Ground-state bootstrap of two planar rotors with ferromagnetic coupling

The angles φⱼ have period 2π, and nⱼ = −i ∂/∂φⱼ has no cut-off. H = n₁² + n₂² + V, with
  V = 2 cos φ₂ − 2 cos 2φ₁ − 2 cos(φ₁ − φ₂) − 2 cos 2φ₂.
Bound the ground energy E₀ on both sides.

Bounds, including derived ones, are rounded outwards (lower ones down, upper ones up). Gaps and growth factors come from the printed numbers, and keep two significant digits.

The ground state is invariant under (φ₁, φ₂) → (−φ₁, −φ₂). For an angle θ, write i[H, θ] = 2κm with [θ, m] = i, and V′ = i[m, V]. The stationarity of m sin tθ is the recursion 2κt⟨m cos tθ m⟩ = ⟨V′ sin tθ⟩ − ½κt³⟨cos tθ⟩. For instance, at t = 1:
  θ = 2φ₁: κ = 4, m = 0.5n₁, V′ = 2 sin 2φ₁ + sin(φ₁ − φ₂)
    ⟨m cos θ m⟩ = (2 − 4⟨cos 2φ₁⟩ + ⟨cos(φ₁ + φ₂)⟩ − 2⟨cos 4φ₁⟩ − ⟨cos(3φ₁ − φ₂)⟩)/16
  θ = φ₁ − φ₂: κ = 2, m = 0.5n₁ − 0.5n₂, V′ = sin φ₂ + 2 sin 2φ₁ + 2 sin(φ₁ − φ₂) − 2 sin 2φ₂
    ⟨m cos θ m⟩ = 0.25 − 0.125⟨cos φ₁⟩ + 0.5⟨cos(φ₁ + φ₂)⟩ − 0.25⟨cos(φ₁ − φ₂)⟩ + 0.125⟨cos(φ₁ − 2φ₂)⟩ − 0.25⟨cos(3φ₁ − φ₂)⟩ − 0.25⟨cos(2φ₁ − 2φ₂)⟩ − 0.25⟨cos(φ₁ − 3φ₂)⟩
  θ = 2φ₂: κ = 4, m = 0.5n₂, V′ = −sin φ₂ − sin(φ₁ − φ₂) + 2 sin 2φ₂
    ⟨m cos θ m⟩ = (2 − ⟨cos φ₂⟩ + ⟨cos(φ₁ + φ₂)⟩ − 4⟨cos 2φ₂⟩ + ⟨cos 3φ₂⟩ − ⟨cos(φ₁ − 3φ₂)⟩ − 2⟨cos 4φ₂⟩)/16

For a real periodic F, H is the local energy ε = (H exp F)/exp F plus a positive form in the operators ∂ⱼ − ∂ⱼF. Take
  F = −1.9 cos φ₂ + 0.4 cos 2φ₁ + 0.2 cos(φ₁ − φ₂)
  ∂₁F = −0.8 sin 2φ₁ − 0.2 sin(φ₁ − φ₂)
  ∂₂F = 1.9 sin φ₂ + 0.2 sin(φ₁ − φ₂)
  ε = −2.165 + 0.38 cos φ₁ + 0.1 cos φ₂ − 0.4 cos 2φ₁ − 0.16 cos(φ₁ + φ₂) − 1.6 cos(φ₁ − φ₂) − 0.195 cos 2φ₂ − 0.38 cos(φ₁ − 2φ₂) + 0.32 cos 4φ₁ + 0.16 cos(3φ₁ − φ₂) + 0.04 cos(2φ₁ − 2φ₂)
A sum of squares proves ε ≥ −4.34, so E₀ ≥ −4.34. With more harmonics,
  F = −1.09 cos φ₁ − 1.46 cos φ₂ + 0.11 cos 2φ₁ + 0.46 cos(φ₁ − φ₂) + 0.16 cos 2φ₂ + 0.11 cos(φ₁ − 2φ₂)
  ε = −1.9771 − 0.249 cos φ₁ + 1.3568 cos φ₂ − 0.96595 cos 2φ₁ − 0.2484 cos(φ₁ + φ₂) − 0.7588 cos(φ₁ − φ₂) − 0.1743 cos 2φ₂ − 0.2398 cos 3φ₁ − 0.5014 cos(2φ₁ − φ₂) − 0.0242 cos(φ₁ + 2φ₂) − 0.1216 cos(φ₁ − 2φ₂) − 0.4672 cos 3φ₂ + 0.0242 cos 4φ₁ + 0.1012 cos(3φ₁ − φ₂) + 0.0917 cos(2φ₁ − 2φ₂) − 0.174 cos(φ₁ − 3φ₂) + 0.0512 cos 4φ₂ + 0.0242 cos(3φ₁ − 2φ₂) + 0.1518 cos(2φ₁ − 3φ₂) + 0.0704 cos(φ₁ − 4φ₂) + 0.03025 cos(2φ₁ − 4φ₂)
Now ε ≥ −4.04, so E₀ ≥ −4.04.

At level L, an operator O combines products of up to L of V's exponentials, and of up to L − 1 with one nⱼ. Every state has ⟨O†O⟩ ≥ 0, and the ground state is stationary and has ⟨O†[H, O]⟩ ≥ 0 too. The least and greatest ⟨H⟩ that they allow bound E₀, by exactly checked semidefinite duals. The gap is from the lower bound to the best trial energy, relative to the energy gained from V, −E₀ ≈ 3.81.

L | operators | lower, from ⟨O†O⟩ alone | lower | upper | gap | seconds
1 | 11 | −4.12 | −4.04 | none | 0.061 | 0.1
2 | 51 | −3.80723 | −3.80694 | −0.006 | 3.1×10⁻⁵ | 3

Trial states give E₀ ≤ −3.782 (a product state) and E₀ ≤ −3.80682 (all |nⱼ| ≤ 15). With constraints left out at level 2:

restriction | lower | distance from the best trial energy grows by
no exponential multiplies an nⱼ | −3.8106 | ×32
only multiples of one term's angle | −3.8152 | ×70
⟨O†[H, O]⟩ ≥ 0 only at level 1, stationarity kept | −3.80710 | ×2.3
no product of two exponentials | −3.820 | ×110
no new operator uses 2φ₁ | −3.8120 | ×43

The constraints bound other means too. The last two columns are uncertified.

mean of | certified at level 2, with ⟨H⟩ ≤ the trial energy | an optimum of ⟨O†O⟩ ≥ 0 at level 1 | product state
cos(φ₁ − φ₂) | [0.7772, 0.7789] | 0.78 | 0.76
cos 2φ₁ | [0.5526, 0.5539] | 0.60 | 0.56
cos 2φ₂ | [0.60399, 0.60427] | 0.59 | 0.61
cos φ₂ | [−0.87961, −0.87921] | −0.88 | −0.88
n₁² | [0.8292, 0.8339] | 0.63 | 0.84
n₁n₂ | [−0.10557, −0.10491] | −0.079 | 0 within 10⁻⁴
n₂² | [0.9907, 0.9921] | 0.93 | 1.00

O = −sin φ₂ + 0.4 sin(φ₁ − φ₂) − 0.1 sin 2φ₂ has zero mean, ⟨O[H, O]⟩ ≤ 0.325 and ⟨O²⟩ ≥ 0.091, so E₁ − E₀ ≤ 3.572 (diagonalization gives 2.825). Second-order perturbation theory gives −4.000, which is provably too low. The harmonic approximation min V + ½Σω, with min V ≈ −8 and ω ≈ 4.19, 5.15, gives −3.33, which is provably too high.